Three-spin clusters in a Heisenberg magnet on an open chain of four sites

Site i has spin sᵢ and spin vector Sᵢ (ħ = 1). Enclose the lowest eigenvalue E₀ of
  (a) H = S₁·S₂ + 2S₂·S₃ + S₃·S₄, with all spins 1/2
  (b) H = S₁·S₂ + 3S₂·S₃ + S₃·S₄, with all spins 1/2
  (c) H = 3S₁·S₂ + 2S₂·S₃ + 3S₃·S₄, with all spins 1/2
  (d) H = 2S₁·S₂ + S₂·S₃ + 2S₃·S₄, with all spins 1/2

Bounds are rounded outwards (lower ones down, upper ones up). Percentages come from the rounded numbers as printed.

(a) Giving each term its own lowest eigenvalue, E₀ ≥ −3. On the doublets of three spins ½, the swaps 2Sᵢ·Sⱼ + ½ act as reflections in mirrors 60° apart. So a cluster with couplings u, v, w has the levels −(u + v + w)/4 ± R/2, with R² = u² + v² + w² − uv − uw − vw, and a quartet at (u + v + w)/4. Split H into these parts:
  S₁·S₂ + S₂·S₃ has R² = 1 + 1 − 1 = 1, minimum −1
  S₂·S₃ + S₃·S₄ has R² = 1, minimum −1
The shared terms add up: 1 + 1 = 2 for S₂·S₃. So E₀ ≥ −2.

For an upper bound, take the state with
  S₁ + S₃ (spin 1) and S₂ + S₄ (spin 1) coupled to spin 0, with scalar product −2
In a group of sites at its largest spin p, Sᵢ acts as sᵢ/p times the group's spin, and an inner bond gives sᵢsⱼ. This gives ⟨H⟩ = −1/2 + 2·(−1/2) − 1/2 = −2. The bounds meet, so E₀ = −2.

(b) Term by term, E₀ ≥ −15/4. Split H into these parts:
  S₁·S₂ + (3/2)S₂·S₃ has R² = 1 + 9/4 − 3/2 = 7/4, minimum −5/8 − √7/4
  (3/2)S₂·S₃ + S₃·S₄ has R² = 9/4 + 1 − 3/2 = 7/4, minimum −5/8 − √7/4
Here 3/2 + 3/2 = 3 for S₂·S₃. So E₀ ≥ −5/4 − √7/2 ≥ −2.5729.

For an upper bound, take −a + 2b, where a = (1,2)(3,4), b = (1,4)(2,3) are products of singlets (↑↓ − ↓↑)/√2. Between two of them, Sᵢ·Sⱼ is −3/4 or 3/4 times the overlap if their bonds link i to j in an odd or even number of steps, and otherwise 0. So
  ⟨a|H|a⟩ = (3/4)(−1 − 1) = −3/2
  ⟨a|b⟩ = −1/2, ⟨a|H|b⟩ = (−3/8)(−1 − 3 − 1) = 15/8
  ⟨b|H|b⟩ = (3/4)(−3) = −9/4
and ⟨H⟩ = [−3/2 − 4·(15/8) + 4·(−9/4)]/[1 − 4·(−1/2) + 4] = −18/7 ≤ −2.5714.

Hence −2.5729 ≤ E₀ ≤ −2.5714, a gap of 0.058% of the trial energy's depth below the spectrum's mean (at 0). Numerically (uncertified) E₀ ≈ −2.57288, so the upper bound has all of the slack, but for rounding.

(c) Term by term, E₀ ≥ −6. Split H into these parts:
  3S₁·S₂ + S₂·S₃ has R² = 9 + 1 − 3 = 7, minimum −1 − √7/2
  S₂·S₃ + 3S₃·S₄ has R² = 1 + 9 − 3 = 7, minimum −1 − √7/2
Here 1 + 1 = 2 for S₂·S₃. So E₀ ≥ −2 − √7 ≥ −4.6458.

For an upper bound, take 4a − b, where a = (1,2)(3,4), b = (1,4)(2,3). So
  ⟨a|H|a⟩ = (3/4)(−3 − 3) = −9/2
  ⟨a|b⟩ = −1/2, ⟨a|H|b⟩ = (−3/8)(−3 − 2 − 3) = 3
  ⟨b|H|b⟩ = (3/4)(−2) = −3/2
and ⟨H⟩ = [16·(−9/2) − 8·3 − 3/2]/[16 − 8·(−1/2) + 1] = −65/14 ≤ −4.6428.

Hence −4.6458 ≤ E₀ ≤ −4.6428, a gap of 0.065% of the trial energy's depth below the spectrum's mean (at 0). Numerically E₀ ≈ −4.64575, so the upper bound has all of the slack, but for rounding.

(d) Term by term, E₀ ≥ −15/4. Split H into these parts:
  2S₁·S₂ + (1/2)S₂·S₃ has R² = 4 + 1/4 − 1 = 13/4, minimum −5/8 − √13/4
  (1/2)S₂·S₃ + 2S₃·S₄ has R² = 1/4 + 4 − 1 = 13/4, minimum −5/8 − √13/4
Here 1/2 + 1/2 = 1 for S₂·S₃. So E₀ ≥ −5/4 − √13/2 ≥ −3.0528.

For an upper bound, take 5a − b, where a = (1,2)(3,4), b = (1,4)(2,3). So
  ⟨a|H|a⟩ = (3/4)(−2 − 2) = −3
  ⟨a|b⟩ = −1/2, ⟨a|H|b⟩ = (−3/8)(−2 − 1 − 2) = 15/8
  ⟨b|H|b⟩ = (3/4)(−1) = −3/4
and ⟨H⟩ = [25·(−3) − 10·(15/8) − 3/4]/[25 − 10·(−1/2) + 1] = −189/62 ≤ −3.0483.

Hence −3.0528 ≤ E₀ ≤ −3.0483, a gap of 0.15% of the trial energy's depth below the spectrum's mean (at 0). Numerically E₀ ≈ −3.05278, so the upper bound has all of the slack, but for rounding.